Glauber dynamics of a lattice gas on the diamond chain

Every site of the diamond chain (each hub site has 4 slanted bonds; each side site has 2 slanted bonds and 1 vertical bond) has a particle (●) or none (○). A configuration's weight has a factor 3 per bond with both ends occupied, 1/3 per particle on hub sites and 3/2 per particle on side sites. At rate 1 each site is redrawn given the rest. Bound the generator's least nonzero decay rate Δ, for all large periodic systems whose length is a multiple of 6 cells.

All bounds and ranges are rounded outwards (lower limits down, upper ones up). The percentage width comes from the printed bounds.

Dobrushin's bound. A one-site difference between two coupled copies heals at rate 1. It spreads to a neighbour no faster than its influence, the total variation by which it changes that neighbour's law. So Δ ≥ 1 − Σ influence. Throughout, outside neighbours are treated as independent, even if shared or adjacent, which only adds cases. A site's law, as one neighbour (the partner) changes, with one row for each value of its odds:
other neighbours | odds ●:○ without the partner | P(●) if the partner is ●, ○ | influence
hub site, slanted bond:
slanted ●●● | 9:1 | 27/28, 9/10 | 9/140
slanted ●●○ | 3:1 | 9/10, 3/4 | 3/20
slanted ●○○ | 1:1 | 3/4, 1/2 | 1/4
slanted ○○○ | 1:3 | 1/2, 1/4 | 1/4
side site, slanted bond:
slanted ●, vertical ● | 27:2 | 81/83, 27/29 | 108/2407
slanted ●, vertical ○ | 9:2 | 27/29, 9/11 | 36/319
slanted ○, vertical ○ | 3:2 | 9/11, 3/5 | 12/55
side site, vertical bond:
slanted ●● | 27:2 | 81/83, 27/29 | 108/2407
slanted ●○ | 9:2 | 27/29, 9/11 | 36/319
slanted ○○ | 3:2 | 9/11, 3/5 | 12/55
Here weighting hub and side sites 8:7 multiplies each term by the neighbour's weight over the site's, and 1 − max((7/2)·12/55, (16/7)·1/4 + 1·12/55) gives Δ ≥ 81/385.

Pairs. Minus the generator is a sum H of projectors hₓ = 1 − (conditional average over site x), which commute unless adjacent, so H² ≥ H + Σ{h,h′} over bonds. Also {h,h′} ≥ −c(th + h′/t) for any t > 0, with c the two sites' maximal correlation given the rest. The largest distinct values:
bond | their odds without each other | joint weights | c²
slanted | 3:1, 9:2 | [[81,6], [9,2]] | 108²/(87·11·90·8) = 27/1595
slanted | 3:1, 3:2 | [[27,6], [3,2]] | 36²/(33·5·30·8) = 9/275
slanted | 1:1, 9:2 | [[27,2], [9,2]] | 36²/(29·11·36·4) = 9/319
slanted | 1:1, 3:2 | [[9,2], [3,2]] | 12²/(11·5·12·4) = 3/55
vertical | 27:2, 3:2 | [[243,54], [6,4]] | 648²/(297·10·249·58) = 1296/132385
vertical | 9:2, 9:2 | [[243,18], [18,4]] | 648²/(261·22·261·22) = 1296/101761
vertical | 9:2, 3:2 | [[81,18], [6,4]] | 216²/(99·10·87·22) = 432/17545
vertical | 3:2, 3:2 | [[27,6], [6,4]] | 72²/(33·10·33·10) = 144/3025
So c ≤ 0.2336 on slanted bonds and 12/55 on vertical bonds. Then weighting hub and side sites 6:5 multiplies each term by the neighbour's weight over the site's, and 1 − max((10/3)·0.2336, (12/5)·0.2336 + 1·12/55) gives Δ ≥ 0.221.

The coefficient of h may depend on the other sites, which h leaves alone. An exact check shows {h,h′} + ah + a′h′ ≥ 0 with these a, listed by the site's odds without its partner, for partner ●, ○:
hub site, slanted bond: 9:1 → 0.11, −0.06; 3:1 → 0.17, −0.03; 1:1 → 0.25, 0.01; 1:3 → 0.4, 0.11
side site, slanted bond: 27:2 → 0.15, 0; 9:2 → 0.26, 0.03; 3:2 → 0.45, 0.22
side site, vertical bond: 27:2 → 0.12, −0.09; 9:2 → 0.18, −0.04; 3:2 → 0.38, −0.01
Over its bonds, a site's a add up, for example, to 4·0.11 = 0.44 amid slanted ●●●● (hub); −0.06 + 3·0.17 = 0.45 amid slanted ●●●○ (hub); −2·0.03 + 2·0.25 = 0.44 amid slanted ●●○○ (hub); 0 + 0.26 + 0.18 = 0.44 amid slanted ●○, vertical ● (side); 0.03 + 0.45 − 0.04 = 0.44 amid slanted ●○, vertical ○ (side); 2·0.03 + 0.38 = 0.44 amid slanted ○○, vertical ● (side); 2·0.22 − 0.01 = 0.43 amid slanted ○○, vertical ○ (side). The largest possible sum is 0.45, so Δ ≥ 0.55.

Clusters. A semidefinite program shares the products in H² among the bonds and the connected sets of k sites, so that each set's Σb{h,h′} + Σah is ≥ 0 for every boundary. Then Δ ≥ 1 − Σa, summed over the sets that contain a site.
k | shapes | boundary cases | Δ ≥ (each a constant) | Δ ≥ (each a depends on the neighbours) | unknowns in the latter | seconds
2 | 2 | 18 | 0.221 | 0.582 | 20 | 0.02
3 | 3 | 65 | 0.398 | 0.676 | 72 | 0.1
4 | 3 | 114 | 0.535 | 0.746 | 108 | 0.9
5 | 5 | 288 | 0.593 | 0.771 | 183 | 14
Without the positive products of non-neighbours, k = 5 gives 0.690.

Upper bound. Δ ≤ ⟨H²⟩/⟨H⟩ for any test function. Take Σεₓuₓ, with u = 1, 0 on ●, ○ and ε of one sign. With dₓ = hₓuₓ, the ratio is 1 + 2Σ_bonds Re(ε*ε′)⟨dd′⟩/Σ_sites |ε|²⟨d²⟩. Each average lies between its extremes over all boundary conditions of a surrounding patch:
patch | ⟨d²⟩ hub | ⟨d²⟩ side | ⟨dd′⟩ slanted | ⟨dd′⟩ vertical | Δ ≤
6 sites (0.02 s) | 0.0411 to 0.0505 | 0.0285 to 0.0407 | −0.0038 to −0.0022 | −0.00376 to −0.00172 | 0.841
10 sites (0.04 s) | 0.0414 to 0.0424 | 0.0287 to 0.029 | −0.00235 to −0.00224 | −0.00181 to −0.00176 | 0.787
14 sites (0.05 s) | 0.04152 to 0.04155 | 0.028768 to 0.028779 | −0.002249 to −0.002243 | −0.001767 to −0.001764 | 0.784
20 sites (0.8 s) | 0.041522 to 0.041523 | 0.028769 to 0.02877 | −0.002244 to −0.002243 | −0.001765 to −0.001764 | 0.784
Per cell, the last is 1 + (−8·0.002243 − 2·0.001764)/(0.041523 + 2·0.02877). So 0.771 ≤ Δ ≤ 0.784, a width of 1.7% of the upper bound.